Is the CCSD density matrix that of any state? H₃SiBO with B–O at 1.4 Å, (8e, 8o)

The model geometry is C3v, with these bond lengths in Å: B–O 1.20; B–Si 1.99; each Si–H 1.49. Angles: O–B–Si 180°, H1–Si–B 109°. From there B–O is set to 1.4 Å, the pieces moving rigidly. H is the Coulomb Hamiltonian of 8 electrons in the 8 natural orbitals of a ¹A′ CASSCF/cc-pVDZ solution, with 11 inner orbitals (9 a′, 2 a″) kept full. This finite model is defined by its integrals in double precision, and its lower bounds say nothing about the continuum.

Orbitals (Cs labels; main atomic weights):
1 (a′): σ(B–Si); B 2s 39%, Si 3p 32%
2 (a′): σ(B–O); O 2p 69%, B 2p 19%
3 (a′), 4 (a″): π(B–O); O 2p 77%, B 2p 23%
5 (a′), 6 (a″): π*(B–O); B 2p 67%, O 2p 21%, non-valence 11%
7 (a′): σ*(B–O); B 2s 37%, O 2p 18%, B 2p 18%, non-valence 12%
8 (a′): σ*(B–Si); Si 3p 30%, B 2p 27%, Si 3s 18%, non-valence 11%

The determinant Φ with occupations |22220000⟩ lies at −390.2104 hartree. E is H's lowest singlet eigenvalue, in millihartree (mEh) from there, and −E will be called the correlation energy. Which positivity conditions do the CCSD moments break, and does that take the CCSD energy below E?

Energy bounds are rounded outwards (lower ones down, upper ones up), and the Hartree–Fock, MP2, CCSD and CCSD(T) energies towards E. The bounds' gaps, and the percentages that follow, come from the printed numbers.

⟨H⟩ is linear in the one- and two-electron density matrices (the moments), so its minimum under conditions that every state obeys is a lower bound, here certified in interval arithmetic. The minimizing moments are called the optimum. With annihilators a, occupations n = a†a and their total N, ⟨B†B⟩ ≥ 0 for any linear combination B of monomials aa (D), a†a† (Q) or a†a (G). For aaa (T1) or a†aa (T2), the three-electron terms cancel in ⟨B†B + BB†⟩ ≥ 0. The moments are spin-invariant, and obey the sum rules ⟨X(N − 8)⟩ = ⟨XS_z⟩ = 0 for X = 1 or a†a.

Full CI (924 ¹A′ functions) gives a state Ψ with the leading weights |22220000⟩ 0.919, |22111100⟩ 0.017, |22022000⟩ 0.013, |22200200⟩ 0.013, |21121010⟩ 0.0096, |21210110⟩ 0.0096. Ψ proves E ≤ −154.248 and is numerically exact, so a lower bound's gap to that is its own slack. MP2, CCSD (iterated from the CISD amplitudes) and CCSD(T) are floating-point values for the same H, on the restricted Hartree–Fock solution that Φ relaxes to. Its HOMO–LUMO gap is 0.81 hartree. In mEh from Φ, it lies at −0.758, MP2 at −157.302, CCSD at −150.400 and CCSD(T) at −152.652.

The CCSD moments are symmetrized matrix elements between its left (Λ) and right states. They obey the sum rules and give its energy, but since the two states differ, squares need not be positive. Like the optima, they are uncertified. In this selection, n with no arrow counts both spins, and S is an orbital's spin.
rounded mean of | Ψ | CCSD | DQG+T1+T2 | DQG
n₁ | 1.984 | 1.984 | 1.984 | 1.978
n₂ | 1.965 | 1.967 | 1.964 | 1.960
n₃, n₄ | 1.940 | 1.946 | 1.939 | 1.932
n₅, n₆ | 0.060 | 0.055 | 0.062 | 0.069
n₇ | 0.037 | 0.034 | 0.037 | 0.042
n₈ | 0.013 | 0.013 | 0.013 | 0.018
a†₅↑a†₅↓a₃↓a₃↑ | −0.115 | −0.112 | −0.117 | −0.121
a†₇↑a†₇↓a₂↓a₂↑ | −0.071 | −0.070 | −0.072 | −0.072
a†₈↑a†₈↓a₁↓a₁↑ | −0.066 | −0.066 | −0.066 | −0.075
S₃·S₅ | −0.018 | −0.017 | −0.017 | −0.018
S₂·S₇ | −0.013 | −0.012 | −0.013 | −0.014

An eigenvalue is the least value of a condition's mean square over B with coefficients of norm 1. For the CCSD moments:
condition | eigenvalue | its operator B
D | −0.00030 | 0.70 a₅↓a₅↑ − 0.70 a₆↓a₆↑ + …
Q | −0.00031 | 0.70 a†₃↑a†₃↓ − 0.70 a†₄↑a†₄↓ + …
G | −0.00027 | 0.50 a†₃↑a₅↑ − 0.50 a†₃↓a₅↓ − 0.50 a†₄↑a₆↑ + 0.50 a†₄↓a₆↓ + …
T1 | above −10⁻⁵ | –
T2 | −0.00019 | 0.51 n₅↑a₃↑ + 0.31 a†₆↑a₅↑a₄↑ + 0.26 n₅↓a₃↑ + 0.25 a†₅↓a₅↑a₃↓ + 0.25 a†₆↓a₅↓a₄↑ + …

CCSD violates D, for example on orbitals 3, 4 [π(B–O)] and 5, 6 [π*(B–O)]. Take B₁ = a₄↑a₃↑ and B₂ = a₆↑a₅↑.
rounded mean of | Ψ | CCSD
B₁†B₁ = n₃↑n₄↑ | 0.94443 | 0.94800
B₂†B₂ = n₅↑n₆↑ | 0.00424 | 0.00226
B₁†B₂ = a†₃↑a†₄↑a₆↑a₅↑ | −0.05190 | −0.04780
In the last column the cross term's size exceeds the Cauchy–Schwarz limit √(0.94800×0.00226) = 0.04629. For B = B₁ + 18B₂, ⟨B†B⟩ = 0.94800 + 324×0.00226 − 36×0.04780 = −0.04056, against 0.44979 in Ψ.

CCSD violates Q, for example on orbitals 3, 4 [π(B–O)] and 5, 6 [π*(B–O)]. Take B₁ = a†₅↑a†₆↑ and B₂ = a†₃↑a†₄↑.
rounded mean of | Ψ | CCSD
B₁†B₁ = (1−n₅↑)(1−n₆↑) = 1 − n₅↑ − n₆↑ + n₅↑n₆↑ | 0.94385 | 0.94751
B₂†B₂ = (1−n₃↑)(1−n₄↑) = 1 − n₃↑ − n₄↑ + n₃↑n₄↑ | 0.00421 | 0.00226
B₁†B₂ = a₆↑a₅↑a†₃↑a†₄↑ = a†₃↑a†₄↑a₆↑a₅↑ | −0.05190 | −0.04780
In the last column the cross term's size exceeds the Cauchy–Schwarz limit √(0.94751×0.00226) = 0.04627. For B = B₁ + 18B₂, ⟨B†B⟩ = 0.94751 + 324×0.00226 − 36×0.04780 = −0.04105, against 0.43949 in Ψ.

CCSD violates G, for example on orbitals 3, 4 [π(B–O)] and 5, 6 [π*(B–O)]. Take B₁ = a†₆↑a₃↓, B₂ = a†₅↑a₄↓ and B₃ = a†₃↑a₆↓.
rounded mean of | Ψ | CCSD
B₁†B₁ = n₃↓(1−n₆↑) = n₃↓ − n₃↓n₆↑ | 0.94748 | 0.95108
B₂†B₂ = n₄↓(1−n₅↑) = n₄↓ − n₄↓n₅↑ | 0.94748 | 0.95108
B₃†B₃ = (1−n₃↑)n₆↓ = n₆↓ − n₃↑n₆↓ | 0.00757 | 0.00558
B₁†B₂ = a†₃↓a₆↑a†₅↑a₄↓ = −a†₃↓a†₅↑a₆↑a₄↓ | 0.00199 | 0.00198
B₁†B₃ = a†₃↓a₆↑a†₃↑a₆↓ = −a†₃↑a†₃↓a₆↓a₆↑ | 0.01315 | 0.01320
B₂†B₃ = a†₄↓a₅↑a†₃↑a₆↓ = −a†₃↑a†₄↓a₆↓a₅↑ | 0.07697 | 0.07325
For B = B₁ + 4B₂ − 48B₃, the last column gives ⟨B†B⟩ = 0.95108 + 16×0.95108 + 2304×0.00558 + 8×0.00198 − 96×0.01320 − 384×0.07325 = −0.35468, against 2.74548 in Ψ.

The lower bounds L are:
conditions | L | gap over −E | seconds
DQ | −1012.599 | 556% | 0.3
DQG | −166.567 | 8.0% | 0.4
DQG+T1 | −160.025 | 3.7% | 0.8
DQG+T1+T2 | −155.319 | 0.69% | 6.0
Each comes with an identity ⟨H⟩ − L = a sum of squares, which holds for any moments that obey the sum rules. Split by condition, the certificates found give, in mEh:
certificate | moments | D | Q | G | T1 | T2 | rounding | ⟨H⟩ − L
DQ | Ψ | 460.016 | 398.335 | – | – | – | 0.000 | 858.351
DQ | CCSD | 450.426 | 411.774 | – | – | – | −0.001 | 862.199
DQG | Ψ | 0.876 | 1.760 | 9.683 | – | – | 0.000 | 12.319
DQG | CCSD | 0.826 | 1.607 | 13.734 | – | – | 0.000 | 16.167
DQG+T1 | Ψ | 0.131 | 0.367 | 3.669 | 1.610 | – | 0.000 | 5.777
DQG+T1 | CCSD | 0.061 | 0.056 | 7.938 | 1.570 | – | 0.000 | 9.625
DQG+T1+T2 | Ψ | 0.001 | 0.005 | 0.516 | 0.000 | 0.548 | 0.001 | 1.071
DQG+T1+T2 | CCSD | 0.009 | 0.003 | 2.639 | 0.000 | 2.269 | −0.001 | 4.919

CCSD is at least 3.848 mEh above E (about 2.5% of −E), although no state has its moments. CCSD(T) is at least 1.596 mEh above E (about 1.0% of −E). Only DQG+T1+T2 shows that MP2 is below E, and puts it at least 1.983 mEh below (about 1.3% of −E).